Onsager's bound for 20 line charges in a round harmonic trap

20 classical line charges (or point vortices) move in a plane, each of charge q = 1. A pair at distance r has the energy −qq′ ln r, and the trap gives each particle ρ²/2, where ρ is its distance from the centre. A charge 5 of the same sign is fixed at the centre. Enclose the lowest energy E₀.

Bounds are rounded outwards (lower ones down, upper ones up). Gaps come from the printed bounds.

Onsager's idea is to smear each charge over a disc of radius a. By Newton's theorem that can only lower the repulsions, and it adds the self-energy q²(1/8 − ½ ln a). The result is a charged fluid, whose energy is convex in its density, so it can't lie below the fluid's equilibrium.

The fluid. A layer that encloses the charge y balances at ρ² = y, and adds (y/2)(1 − ln y) per unit charge, whose integral is y²(3/8 − ¼ ln y). Here y runs from 5 to 25, so ρ runs from 2.2361 to 5 and the energy is −267.8904.

Smearing also raises a particle's trap energy by (1/4)qa². The two costs are least at a² = q, when the disc has the fluid's density, and then total q²(3/8 − ½ ln a). So a = 1, and with the unrounded a each particle costs 0.375. Subtracting 7.5000 gives E₀ ≥ −275.391.

The best of 300 numerical descents gives −275.391 ≤ E₀ ≤ −274.952. Its particles lie at these ρ:
fluid | crystal | 2a | median distance to the nearest particle
2.24–5.00 | 7 at 2.84–2.88, 13 at 4.17–4.33 | 2.00 | 1.61

Overlapping discs account for 10.9% of the gap (uncertified, from unrounded values): 20 pairs within 2.00, the closest at 1.51. The rest is the smeared crystal's energy above the fluid's. Relative to Σq² = 20, the gap is 2.2%. Other shapes, each at its best size, do no better:
smearing | lower bound | gap
hollow rings | −276.36 | 7.0%
Gaussian clouds | −275.777 | 4.1%